Order of two Bloch levels at Γ in a face-centred cubic lattice with space group F4₁32

A particle in the infinite continuum has H = −∇² + V, with

V = 3 C₁ − 0.5 C₂
C₁ = cos x cos y cos z + sin x sin y sin z
C₂ = sin 5x sin 3y sin z − cos 5x cos y cos 3z + cyclic

Lengths are in units of a/2π and energies of (2πħ/a)²/2m, for a cube of side a. Reciprocal vectors G = (h, j, l) have integer entries that are all even or all odd, and |G|² = h² + j² + l².

At Bloch vector k = (0, 0, 0), sector A is even under (x, y, z) → (−y, z, −x), and odd under (−y + π/2, x + π/2, z + π/2). Sector B is even under (−y + π/2, x + π/2, z + π/2) and (−y, −z, x). Bound their lowest levels, E_A and E_B, and Δ = E_B − E_A. “+ cyclic” adds the two images, under x → y → z → x, of all the terms before it in its sum.

Bounds are rounded outwards (lower ones down, upper ones up), and each term in a sum's upper bound is rounded up. Percentages, and bounds on Δ for this V, come from the printed numbers.

Term by term V ≥ −(3×2 + 0.5×6) = −9, and subdividing the cell proves V ≥ v = −4.51.

Sector A has symmetrized waves of kinetic energy 3, 4, 11, …, of which eleven are needed.

function | kinetic energy t | mean square
f₁ = cos x cos y cos z − sin x sin y sin z | 3 | 1/4
f₂ = cos 2x + cos 2y + cos 2z | 4 | 3/2
f₃ = cos 2x cos 2y cos 2z | 12 | 1/8
f₄ = cos 4x cos 2y + cos 4x cos 2z + cyclic | 20 | 3/2
f₅ = sin 4x sin 2y sin 2z + cyclic | 24 | 3/8
f₆ = cos 4x cos 4y cos 2z + cyclic | 36 | 3/8
f₇ = cos 6x cos 2y − cos 6x cos 2z + cyclic | 40 | 3/2
f₈ = cos 6x cos 2y cos 2z + cyclic | 44 | 3/8
f₉ = cos 6x cos 4y + cos 6x cos 4z + cyclic | 52 | 3/2
f₁₀ = cos 6x cos 4y cos 2z − cos 6x cos 2y cos 4z + cyclic | 56 | 3/4
f₁₁ = sin 6x sin 4y sin 2z + sin 6x sin 2y sin 4z + cyclic | 56 | 3/4

C₁f₁ = (1/4) f₂ + (1/4) f₃
C₂f₁ = −(1/8) f₄ + (1/4) f₅ − (1/4) f₆ + (1/8) f₇ − (1/4) f₈ − (1/8) f₉ + (1/8) f₁₀ + (1/8) f₁₁
Vf₁ = 0.75 f₂ + 0.75 f₃ + 0.0625 f₄ − 0.125 f₅ + 0.125 f₆ − 0.0625 f₇ + 0.125 f₈ + 0.0625 f₉ − 0.0625 f₁₀ − 0.0625 f₁₁

So f₁ has energy θ = 3, and squared couplings (after normalization) w₂ = 0.75²×6 = 3.375, w₃ = 0.75²/2 = 0.28125, w₄ = 0.0625²×6 = 0.0234375, w₅ = 0.125²×(3/2) = 0.0234375, w₆ = 0.125²×(3/2) = 0.0234375, w₇ = 0.0625²×6 = 0.0234375, w₈ = 0.125²×(3/2) = 0.0234375, w₉ = 0.0625²×6 = 0.0234375, w₁₀ = 0.0625²×3 = 3/256 and w₁₁ = 0.0625²×3 = 3/256. W = V − v is nonnegative with mean 4.51 in f₁, so Cauchy–Schwarz gives W ≥ |Wf₁⟩⟨Wf₁|/⟨f₁, Wf₁⟩ (Aronszajn). This rank-one term lifts the lowest level of −∇² + v from −1.51 to at least E, for any E between that and the next level, −0.51, at which Σ w/(t + v − E) ≤ 4.51²/(E + 1.51) − 4.51. At E = −0.68 the left side is 3.375/0.17 + 0.28125/8.17 + 0.0234375/16.17 + 0.0234375/20.17 + 0.0234375/32.17 + 0.0234375/36.17 + 0.0234375/40.17 + 0.0234375/48.17 + 0.0234375/52.17 ≤ 19.853 + 0.035 + 0.002 + 0.002 + 0.001 + 0.001 + 0.001 + 0.001 + 0.001 = 19.897 and the right is at least 19.996, so E_A ≥ −0.68. V averages 0 in f₂, so f₁ + u f₂ has energy (3 + 9 u + 24 u²)/(1 + 6 u²), and u = −0.31 gives E_A ≤ 1.60.

Sector B starts at t = 0, 3, 8, …, of which three are needed.

function | t | mean square
g₁ = 1 | 0 | 1
g₂ = cos x cos y cos z + sin x sin y sin z | 3 | 1/4
g₃ = sin 5x sin 3y sin z − cos 5x cos y cos 3z + cyclic | 35 | 3/4

C₁g₁ = g₂
C₂g₁ = g₃
Vg₁ = 3 g₂ − 0.5 g₃

Here θ = 0, and w₂ = 3²/4 = 2.25 and w₃ = 0.5²×(3/4) = 0.1875. Now W has mean 4.51, and E = −2.09 lies between −4.51 and −1.51. The sum is 2.25/0.58 + 0.1875/32.58 ≤ 3.880 + 0.006 = 3.886, against 4.51²/2.42 − 4.51 ≥ 3.895, so E_B ≥ −2.09. V averages 0 in g₂, so g₁ + u g₂ has energy (1.5 u + 0.75 u²)/(1 + 0.25 u²), and u = −0.83 gives E_B ≤ −0.62.

So far −3.69 ≤ Δ ≤ 0.06, which leaves the order open. Now let P project on a sector's n functions of least kinetic energy, listed above or not. Ritz's upper bound ignores the rest. Schur's lower bound keeps the couplings to them, but lowers V to −4.51 among them. Aronszajn's lowers W = V + 4.51 ≥ 0 to WP(PWP)⁻¹PW, and also bounds the second level, which Temple's inequality needs.

sector | n | Ritz (upper) | Schur | Aronszajn | Temple | (upper − best lower)/splitting | time
A | 1 | 3.00 | −1.31 | −0.68 | −1.65 | 169% | 3 ms
A | 3 | 1.552 | 1.501 | 1.505 | 1.433 | 2.2% | 4 ms
A | 7 | 1.5236 | 1.5193 | 1.5194 | 1.4843 | 0.19% | 4 ms
A | 16 | 1.5208 | 1.5195 | 1.5195 | 1.5054 | 0.060% | 6 ms
A | 37 | 1.5196579 | 1.5196564 | 1.5196565 | 1.5196274 | 6.4×10⁻⁵% | 8 ms
B | 1 | 0.00 | −2.44 | −2.09 | −2.28 | 96% | 2 ms
B | 3 | −0.651 | −0.665 | −0.665 | −0.716 | 0.64% | 3 ms
B | 7 | −0.6553 | −0.6618 | −0.6617 | −0.7051 | 0.29% | 4 ms
B | 16 | −0.66086 | −0.66117 | −0.66117 | −0.66446 | 0.014% | 4 ms
B | 36 | −0.66113800 | −0.66113857 | −0.66113857 | −0.66115090 | 2.6×10⁻⁵% | 7 ms

Hence −2.18079647 ≤ Δ ≤ −2.18079450, and B is lower. Among all the levels at this k (uncertified), E_A is band 2 and E_B is band 1.

First-order perturbation theory gives Δ = −3. Second order gives 3 − 3.375/1 − 0.28125/9 − 0.0234375/17 − 0.0234375/21 − 0.0234375/33 − 0.0234375/37 − 0.0234375/41 − 0.0234375/49 − 0.0234375/53 ≈ −0.412 for A, which is provably too low, by about 89% of |Δ|. For B it gives 0 − 2.25/3 − 0.1875/35 ≈ −0.755, which is provably too low, by about 4.3% of |Δ|.

With λV in place of V, the two unrounded second-order sums predict Δ ≈ −3 + 2.656 λ².

λ | predicted | certified Δ
−1 | −0.344 | [−2.19, −2.18]
0.25 | −2.83 | [−2.87, −2.86]
0.5 | −2.34 | [−2.62, −2.61]
1 | −0.344 | [−2.19, −2.18]
2 | 7.62 | [−1.61, −1.60]
4 | 39.5 | [−0.928, −0.927]